Weighted clusters for the spin-1/2 ring-exchange model on the square-octagon lattice with centred octagons, J = (1, 1, 1), K = 0.5

Spins 1/2 sit on the infinite square-octagon lattice with centred octagons. Its 2D cell has five sites (A, B1 to B4), and B4(1,0) is B4 shifted by (1,0) cells. Each cell's 14 bonds form three symmetry classes:
class 1, J₁ = 1: B1–B2, B1–B4(1,0), B2–B3(0,1), B3–B4(1,−1) (making squares)
class 2, J₂ = 1: B1–B3, B2–B4 (making dimers)
class 3, J₃ = 1: A–B1, A–B1(−1,0), A–B2, A–B2(0,−1), A–B3, A–B3(−1,0), A–B4, A–B4(0,−1) (spokes, making a connected net)
H = Σ J Sᵢ·Sⱼ + K Σ R counts each bond once, with K = 0.5 and ħ = 1. Each cell has a term R on the ring B1–B2–B3(0,1)–B4(1,0). It is the cyclic permutation of the four spins plus its inverse. Bound the ground-state energy per site, e.

Bounds are rounded outwards (lower ones down, upper ones up). Unless stated otherwise, gaps and percentages come from the printed numbers.

Let c₁, c₂, c₃ be the means of ⟨S·S⟩ over each class and r that of ⟨R⟩ over the rings. Then e = 0.8 c₁ + 0.4 c₂ + 1.6 c₃ + 0.1 r. One bond has S·S = −3/4, 1/4 at total spin 0, 1, with levels −0.75, 0.25. R lies between −2 and 2. Term by term, e ≥ −(14/5) × 0.75 − (1/5) × 1 = −2.3000.

Any state bounds e from above. These repeat a unit along the given cell vectors, perhaps with commuting or disjoint gates on top, so that interval arithmetic can evaluate them on the infinite lattice.
optimized unit | repeated by | e ≤
ten unentangled spins | (1,1) (1,−1) | −0.3644
one 15-site cluster | (1,1) (1,−2) | −0.5165
one 16-site and one 4-site cluster joined by four 4-site gates | (2,0) (0,2) | −0.6280

For Anderson's cluster bound, spread one cell's total couplings, 4 for c₁, 2 for c₂, 8 for c₃ and 0.5 for r, over the matching terms in a cluster, to make an operator W. Averaged over its symmetry copies, ⟨W⟩ = 5e in the ground state, so e ≥ λ/5 for its lowest eigenvalue λ. The weights can be tuned, and other terms added with weights that cancel over equivalent places, since neither changes that average. These are five of 38 clusters tried with tuned weights, each the best trade-off of bound and simplicity in its size range, except III, picked as a weaker contrast:
I, a triangle with six of its ten neighbours: A, B1, B2, B3, B4, B1(−1,0), B2(0,−1), B3(0,1), B4(1,0)
II, a triangle with eight of its ten neighbours: A, B1, B2, B3, B4, B1(−1,0), B2(0,−1), B3(−1,0), B4(0,−1), B3(0,1), B4(1,0)
III, a class-1 square with its eight neighbours: B1, B2, B3(0,1), B4(1,0), A, A(1,0), A(0,1), A(1,1), B3, B4, B1(0,1), B2(1,0)
IV, a triangle with eight of its nine neighbours and two further sites: A, B1, B3, B2, B2(0,−1), B4, B4(0,−1), B1(−1,0), B3(−1,0), B4(1,0), B4(1,−1), B1(0,−1), B3(0,1)
V, a triangle with its nine neighbours and two further sites: A, B1, B3, A(1,0), B2, B2(0,−1), B4, B4(0,−1), B1(−1,0), B3(−1,0), B4(1,0), B4(1,−1), B1(0,−1), B3(0,1)

The table has certified lower bounds on e, with the number of free weights in brackets. The gap is from a row's best bound to the best trial state's energy, relative to 0.6530, that state's depth below the infinite-temperature energy 0.025.
cluster | sites | bonds by class | equal weights | tuned weights | added pair terms | added four-site terms | gap | seconds
I | 9 | 6+2+6 | −0.8259 | −0.7387 (5) | −0.7247 (8) | −0.7160 (23) | 13% | 0.4
II | 11 | 7+4+8 | −0.7663 | −0.7148 (8) | −0.7015 (16) | −0.6863 (161) | 8.9% | 14
III | 12 | 4+4+16 | −0.8160 | −0.7277 (1) | none free | none free | 15% | 0.4
IV | 13 | 10+4+8 | −0.7367 | −0.6986 (9) | −0.6884 (27) | not run | 9.2% | 2
V | 14 | 10+4+12 | −0.7703 | −0.6914 (11) | −0.6815 (31) | not run | 8.2% | 4
On V, tuned weights close 55% of the gap from −0.7703 and added pair terms 7.0%. The 11 sites of II beat the 12 of III by 0.0414.

Number the sites of V from 1 to 14. Each row's terms share its weight evenly.
for | terms | equal weight | mean in a ground state of that W | tuned weight
c₁ | 2–5, 3–6 | 0.8 | −0.022 | 1.26
c₁ | 2–11, 3–12 | 0.8 | −0.029 | 1.13
c₁ | 5–14, 6–13 | 0.8 | −0.362 | 0.94
c₁ | 7–9, 8–10 | 0.8 | −0.569 | 0.48
c₁ | 11–14, 12–13 | 0.8 | −0.444 | 0.19
c₂ | 2–3 | 0.5 | 0.145 | 1.12
c₂ | 5–7, 6–8 | 1 | −0.247 | 0.86
c₂ | 9–10 | 0.5 | −0.298 | 0.02
c₃ | 1–2, 1–3 | 4/3 | −0.313 | 2.34
c₃ | 1–5, 1–6 | 4/3 | −0.225 | 2.05
c₃ | 1–7, 1–8 | 4/3 | 0.036 | 1.53
c₃ | 1–9, 1–10 | 4/3 | −0.096 | 1.08
c₃ | 2–4, 3–4 | 4/3 | −0.324 | 0.71
c₃ | 4–11, 4–12 | 4/3 | −0.246 | 0.29
r | 2–5–14–11, 13–6–3–12 | 0.5 | −1.661 | 0.5
Equal weights let c₃ be −0.324 on 2–4 but 0.036 on the equivalent 1–7. Tuning gives these two terms the weights 0.36 and 0.77, and both means become −0.175 in a mixture of the tuned W's lowest states. For total Sᶻ = 0, 1, 2, 3, 4, W's lowest levels are −3.4576, −3.4576, −3.4576, −3.4448, −3.1942, and no other sector goes below the least of them. With these rounded weights, interval Cholesky factorization proves W ≥ −3.4577, so e ≥ −0.6916. The table's −0.6914 comes from a separate certificate, with the weights tuned to seven decimals.

That optimum still tells apart operators that the lattice makes equivalent. Added terms equalize the sets (a), (b) and (c) in turn, each the best of up to four tried, using eleven of the 20 further free weights.
set | added terms | mean just before its turn | weight
(a) | S·S on 2–6, 3–5 | 0.090 | −0.179
(a) | S·S on 2–7, 3–8 | 0.046 | −0.019
(a) | S·S on 2–12, 3–11 | 0.075 | 0.048
(a) | S·S on 5–9, 6–10 | 0.127 | 0.337
(a) | S·S on 7–10, 8–9 | 0.170 | −0.023
(a) | S·S on 7–14, 8–13 | 0.0003 | −0.164
(b) | S·S on 1–11, 1–12 | −0.089 | 0.273
(b) | S·S on 1–13, 1–14 | −0.093 | 0.226
(b) | S·S on 4–5, 4–6 | −0.143 | −0.194
(b) | S·S on 4–13, 4–14 | −0.180 | −0.305
(c) | S·S on 2–9, 3–10 | 0.040 | 0.095
(c) | S·S on 5–6 | 0.021 | −0.054
(c) | S·S on 7–8 | −0.076 | −0.071
(c) | S·S on 11–12 | 0.028 | 0.03
The 15 earlier weights are now 1.182, 1.064, 0.75, 0.605, 0.399, 1.01, 0.956, 0.034, 2.203, 1.971, 1.644, 1.363, 0.589, 0.23, 0.5. With this rounding, W ≥ −3.4148, so e ≥ −0.6830, a gain of 0.0086. With unrounded weights, the three steps bring 38%, 51% and 11% of the gain. The table's −0.6815 comes from a separate certificate, with all 31 free weights tuned to seven decimals.

The best lower bound is the table's entry for V with added pair terms, whose certificate isn't printed. So −0.6815 ≤ e ≤ −0.6280, which is 0.2636 to 0.3171 below the unentangled state's −0.3644. Diagonalizing 20 sites with periods (2,0) (0,2) gives an uncertified −0.6631.
uncertified mean | optimum of cluster V | best trial state | difference × coefficient in e
c₁ | −0.2353 | −0.2409 | −0.0045
c₂ | −0.0903 | 0.0440 | 0.0537
c₃ | −0.1765 | −0.1632 | 0.0213
r | −1.7474 | −1.9195 | −0.0172
The last column adds up to 0.0533, which differs from cluster V's gap of 0.0535 owing to rounding.

Retuning cluster IV, without added terms, at other values of K gives these bounds, beside its uncertified means:
K | e ≥ | c₁ | c₂ | c₃ | r
−0.1 | −0.6448 | −0.37 | −0.25 | −0.14 | 1.05
0.1 | −0.6170 | −0.33 | −0.30 | −0.15 | 0.19
0.3 | −0.6361 | −0.25 | −0.32 | −0.15 | −1.11
0.7 | −0.7697 | −0.24 | −0.14 | −0.17 | −1.83
0.9 | −0.8438 | −0.24 | −0.11 | −0.17 | −1.88
1.3 | −0.9962 | −0.24 | −0.07 | −0.17 | −1.93
Used as a trial state at another K, the original ground state has energy e + (0.2 r)(K − 0.5), which can't be below that row's bound. Since e ≤ −0.6280, K = 0.1 gives r ≤ (−0.6170 + 0.6280)/(−0.08) ≤ −0.137.